Delsarte–Yudin and Cohn–Woo three-point bounds for 12 axes on ℝP² with the Coulomb repulsion 1/r

N = 12 undirected axes in ℝ³ act as classical particles. Two at an angle θ have the distance r = sin θ. The energy E sums 1/r over all 66 pairs, and E₀ is its minimum.

Bounds are rounded outwards (lower ones down, upper ones up). The percentages that pairs and triples leave or close come from the printed bounds, and shares of the slack are rounded so that they add up.

With t = cos²θ, a pair has f(t) = 1/(1 − t)^(1/2). The zonal polynomials of ℝP² are P₁ = (3t − 1)/2, P₂ = (35t² − 30t + 3)/8, P₃ = (231t³ − 315t² + 105t − 5)/16, P₄ = (6435t⁴ − 12012t³ + 6930t² − 1260t + 35)/128, … By the addition theorem, each structure factor S_k = 1 + (1/6) Σ_pairs P_k(t) is a sum of squares. For h = Σ c_k P_k,
E = 72 c₀ − 6 h(1) + Σ_pairs (f − h) + 6 Σ_(k≥1) c_k S_k,
so E₀ ≥ 72 c₀ − 6 h(1) if h ≤ f and c₁, c₂, … ≥ 0.

Where should h touch f? The uniform moments are ⟨t^j⟩ = 1/3, 1/5, 1/7, 1/9, … If S₁ to S_m vanished, a particle's 11 partners would have Σ t^j = 12⟨t^j⟩ − 1 = 3, 7/5, 5/7, 1/3, … up to j = m. Rule m, the Gauss or Radau quadrature for these sums, puts w partners at each root t of a polynomial. As f's derivatives are nonnegative, its Hermite interpolant there is an h ≤ f. Each has c_k ≥ 0, and proves E₀ ≥ 6 Σ w f. The last column is the rule's own 1 + Σ w P_(m+1)(t), which no real configuration can make negative. All entries are calculated from the unrounded t and w.
m | polynomial | t (w) | f(t) | lower bound | S_(m+1)
1 | 11t − 3 | 3/11 (11) | 1.173 | 77.39 | −2.5
2 | t(15t − 7) | 0 (4.57), 7/15 (6.43) | 1.000, 1.369 | 80.244 | −0.88
3 | 35t² − 20t + 1 | 0.055 (5.81), 0.516 (5.19) | 1.029, 1.437 | 80.630 | 1.8
At m = 4, the rule has a root outside (0, 1). Rule 3 has S₅ = 3.0, S₆ = −1.5, S₇ = 1.4, S₈ = 1.1, S₉ = 2.1. Imposing S_k ≥ 0 up to k = 16 gives 80.661.

For an explicit h of degree 3, round the nodes to 0.1, 0.1, 0.5, 0.5 (doubled where h is tangent). Calculated unrounded and shown to 5 decimals, f's divided differences are
order 0: 1.05409, 1.05409, 1.41421, 1.41421
order 1: 0.58561, 0.9003, 1.41421
order 2: 0.78674, 1.28478
order 3: 1.2451
h = 1.05409 + 0.58561(t − 0.1) + 0.78674(t − 0.1)² + 1.2451(t − 0.1)²(t − 0.5)
= 0.99717 + 0.56522t − 0.08483t² + 1.2451t³
= 1.34649 + 0.92124 P₁ + 0.36869 P₂ + 0.08624 P₃.
Here f − h = (t − 0.1)²(t − 0.5)² f⁽⁴⁾(ξ)/24 ≥ 0, h(1) = 2.72266 and E₀ ≥ 80.61.

Could real particles follow rule 3? Call its shells A, B. The polynomials ℓ_a = Σ ℓ_ak P_k that are 1 on shell a and 0 on the others are 0.3966 − 1.4471 P₁, 0.6034 + 1.4471 P₁. Sums of their products would be uniform averages, so a pair in shell c, at t, would carry 12 Σ ℓ_ak ℓ_bk P_k(t)/n_k − ℓ_a(1)δ_bc − ℓ_b(1)δ_ac triangles with the other sides a and b, where n_k = 1, 5 counts harmonics. The table uses the unrounded t and ℓ.
ab on c | Gram determinant (best signs) | count
AA on A | 0.86 | 1.893
AB on A | 0.453 | 2.917
BB on A | 0.155 | 2.273
AA on B | 0.453 | 3.265
AB on B | 0.155 | 2.545
BB on B | 0.193 | 1.645
The counts aren't all integers.

For three distinct particles x, y, z let u = x·y, v = x·z, p = y·z − uv and q = (1 − u²)(1 − v²). The zonal polynomials of the azimuths about x become Q₀ = 1, Q₁ = p, Q₂ = 2p² − q, Q₃ = 4p³ − 3pq, Q₄ = 8p⁴ − 8p²q + q², Q₅ = 16p⁵ − 20p³q + 5pq², … Averaged over triples, for i, j of the parity of k, M_k[i, j] = 10⟨u^i v^j Q_k⟩ + ⟨u^(i+j) (1 − u²)^k⟩ is positive semidefinite, by the same addition theorem, and the Gram determinant requires q ≥ p². A semidefinite program adds this up to total degree D, and interval arithmetic verifies its bound.
D | moments | nearest shells t (w) with w > 0.06, uncertified | lower bound | seconds
12 | 33 | 0.01 (2.2), 0.05 (1.8), 0.16 (2.1), 0.53 (4.9) | no gain | 0.4
16 | 63 | 0.005 (2.6), 0.1 (2.9), 0.3 (0.8), 0.5 (3.2), 0.58 (1.5) | 80.7006 | 0.5
20 | 107 | …, 0.04 (2.1), 0.19 (1.7), 0.37 (1.1), 0.54 (3.8), 0.63 (0.2) | 80.7188 | 2.9
24 | 168 | …, 0.03 (2.9), 0.15 (1.4), 0.31 (1.4), 0.5 (2), 0.57 (2.3) | 80.7295 | 32

The best of 1000 numerical descents has, numerically, the point group D4h and 3 kinds of site (4 + 4 + 4). Its pairs lie at t = 1×10⁻⁵ (×8), 0.012 (×4), 0.019 (×4), 0.032 (×4), 0.083 (×8), 0.246 (×8), 0.259 (×2), 0.419 (×8), 0.526 (×2), 0.551 (×8), 0.569 (×4), 0.572 (×4), 0.607 (×2), where f = 1.000, 1.006, 1.010, 1.016, 1.045, 1.152, 1.161, 1.312, 1.453, 1.493, 1.523, 1.529, 1.594 (at the unrounded t). Its verified energy gives 80.7295 ≤ E₀ ≤ 80.7639. Random positions average 103.67, so the correlation energy (the amount that the upper bound saves) is 22.91. Pairs alone leave 0.45% of the correlation energy. Triples close 0% of that at D = 12, 38.5% at D = 16, 56.2% at D = 20 and 66.6% at D = 24, leaving 0.15%.

At D = 20 the gain over pairs (uncertified) falls to 55% without M₁, 46% without M₂, 65% without M₃, 72% without M₄ and 83% without M₅. It stays above 95% without any one of q ≥ p² and M₀. These tests don't cover the other constraints. At D = 24, S₁ to S₇ are 0.00024, 0.0021, 0.013, 2.2, 1.5, 0.52, 0.38 in the relaxed optimum and 1.3×10⁻⁵, 0.0084, 0.026, 2.2, 1.4, 0.72, 0.36 in the trial. On the trial, the certificate's slack comes from M₄ (24%), M₆ (18%), penalized triangles (15%), M₃ (11%), M₂ (11%), M₅ (9%) and smaller terms (12%). No pair's slack can exceed the gap, so interval bounds on it show that a ground state has every r ≥ 0.33.